Low levels of the Cornell potential for charmonium, bounded by tangent power laws

In the continuum in three dimensions, H = −0.625∇² + V(r), in GeV and GeV⁻¹, for two quarks of mass 1.6, with V(r) = −0.4/r + 0.2r. A level (n,ℓ) has n radial nodes and angular momentum ℓ. Bound (0,0), (0,1), (1,0), (1,1), (0,3), (1,2), (0,4), (2,1) and (3,0), with errors relative to each level's kinetic energy.

Bounds are rounded outwards (lower ones down, upper ones up). Errors and gaps come from the printed numbers.

Here V′ = 0.4/r² + 0.2 is positive, and V″ = −0.8/r³. If V is a convex function of h(r), each tangent c + a h lies below V and bounds every level from below, by min–max. Concavity gives upper bounds. Any contact radius t is valid. The tables round the best t, and give the tangent's a and c, the level in the potential a h, and the bound that results. Errors are measured from the middle of the node count's intervals, in the last table.

For h = −1/r, rV″ + 2V′ = 0.4 is positive, so V is convex in h. Then a = 0.4 + 0.2t² and c = 0.4t. The Coulomb levels give E ≥ c − 0.4a²/N², with N = n + ℓ + 1. This is best where t³V′ = 0.4t + 0.2t³ equals 1.25N².
level | N | t | a | c | level of a h | lower | error
(0,0) | 1 | 1.49 | 0.8440 | 0.5960 | −0.2849 | 0.311 | 35%
(0,1) | 2 | 2.7 | 1.858 | 1.0800 | −0.3452 | 0.734 | 27%
(1,0) | 2 | 2.7 | 1.858 | 1.0800 | −0.3452 | 0.734 | 64%
(1,1) | 3 | 3.7 | 3.138 | 1.4800 | −0.4376 | 1.042 | 52%
(0,3) | 4 | 4.5 | 4.450 | 1.8000 | −0.4951 | 1.304 | 16%
(1,2) | 4 | 4.5 | 4.450 | 1.8000 | −0.4951 | 1.304 | 43%
(0,4) | 5 | 5.3 | 6.018 | 2.1200 | −0.5795 | 1.540 | 13%
(2,1) | 4 | 4.5 | 4.450 | 1.8000 | −0.4951 | 1.304 | 65%
(3,0) | 4 | 4.5 | 4.450 | 1.8000 | −0.4951 | 1.304 | 81%

For h = r², rV″ − V′ = −1.2/r² − 0.2 is negative, so V is concave in h. Then a = 0.2/t³ + 0.1/t and c = 0.1t − 0.6/t. The oscillator gives E ≤ c + M√(0.625a), with M = 4n + 2ℓ + 3. This is best where t³V′ = 0.4t + 0.2t³ equals 0.3125M².
level | M | t | a | c | level of a h | upper | error
(0,0) | 3 | 2.1 | 0.069215 | −0.0757 | 0.6240 | 0.549 | 36%
(0,1) | 5 | 3.2 | 0.037354 | 0.1325 | 0.7640 | 0.897 | 16%
(1,0) | 7 | 4.1 | 0.02729 | 0.2637 | 0.9142 | 1.178 | 33%
(1,1) | 9 | 4.9 | 0.022108 | 0.3676 | 1.0579 | 1.426 | 22%
(0,3) | 9 | 4.9 | 0.022108 | 0.3676 | 1.0579 | 1.426 | 7.2%
(1,2) | 11 | 5.6 | 0.018996 | 0.4529 | 1.1986 | 1.652 | 17%
(0,4) | 11 | 5.6 | 0.018996 | 0.4529 | 1.1986 | 1.652 | 5.7%
(2,1) | 13 | 6.3 | 0.016673 | 0.5348 | 1.3271 | 1.862 | 23%
(3,0) | 15 | 7 | 0.014869 | 0.6143 | 1.4460 | 2.061 | 27%

For h = r, V″ = −0.8/r³ is negative, so V is concave in h. Then a = 0.4/t² + 0.2 and c = −0.8/t. By scaling, E ≤ c + 0.625ε(1.6a)^(2/3), where ε is a node-count bound for −∇² + r.
level | ε | t | a | c | level of a h | upper | error
(0,0) | 2.3382 | 1.99 | 0.3010 | −0.4020 | 0.8979 | 0.496 | 20%
(0,1) | 3.3613 | 3.1 | 0.24162 | −0.2581 | 1.1149 | 0.857 | 5.3%
(1,0) | 4.088 | 3.8 | 0.22770 | −0.2105 | 1.3033 | 1.093 | 14%
(1,1) | 4.8845 | 4.6 | 0.21890 | −0.1739 | 1.5169 | 1.343 | 5.8%
(0,3) | 5.051 | 4.8 | 0.217361 | −0.16667 | 1.56120 | 1.3946 | 1.2%
(1,2) | 5.6298 | 5.4 | 0.21372 | −0.1481 | 1.7206 | 1.573 | 3.3%
(0,4) | 5.7945 | 5.5 | 0.213223 | −0.14545 | 1.76820 | 1.6228 | 0.74%
(2,1) | 6.2077 | 5.9 | 0.21149 | −0.1356 | 1.8840 | 1.749 | 5.0%
(3,0) | 6.7868 | 6.5 | 0.20947 | −0.1231 | 2.0466 | 1.924 | 7.6%

A validated node count gives the true levels. They are shown with the gap between the best bounds above, the uncertified kinetic energy and mean radius, and the local power 1 + rV″/V′ there:
level | E between | envelope gap | ⟨T⟩ | ⟨r⟩ | power
(0,0) | 0.4284 and 0.4285 | 56% | 0.333 | 1.90 | 0.29
(0,1) | 0.8367 and 0.8368 | 32% | 0.380 | 3.04 | 0.64
(1,0) | 1.0281 and 1.0282 | 78% | 0.459 | 3.72 | 0.75
(1,1) | 1.3128 and 1.3129 | 58% | 0.517 | 4.57 | 0.83
(0,3) | 1.38830 and 1.38831 | 17% | 0.523 | 4.78 | 0.84
(1,2) | 1.5541 and 1.5542 | 46% | 0.580 | 5.34 | 0.87
(0,4) | 1.61845 and 1.61846 | 14% | 0.591 | 5.52 | 0.88
(2,1) | 1.7167 and 1.7168 | 70% | 0.639 | 5.89 | 0.89
(3,0) | 1.8706 and 1.8707 | 88% | 0.701 | 6.43 | 0.91

Of the eight steps between these levels in order of energy, the envelopes prove (0,0) < (0,1). Convexity in −1/r itself (Baumgartner–Grosse–Martin) puts (1,0) above (0,1), (1,2) above (0,3), (2,1) above (1,2) and (3,0) above (2,1), in fact by 0.19, 0.17, 0.16 and 0.15. Concavity in r² puts (1,1) below (0,3) and (1,2) below (0,4), in fact by 0.075 and 0.064.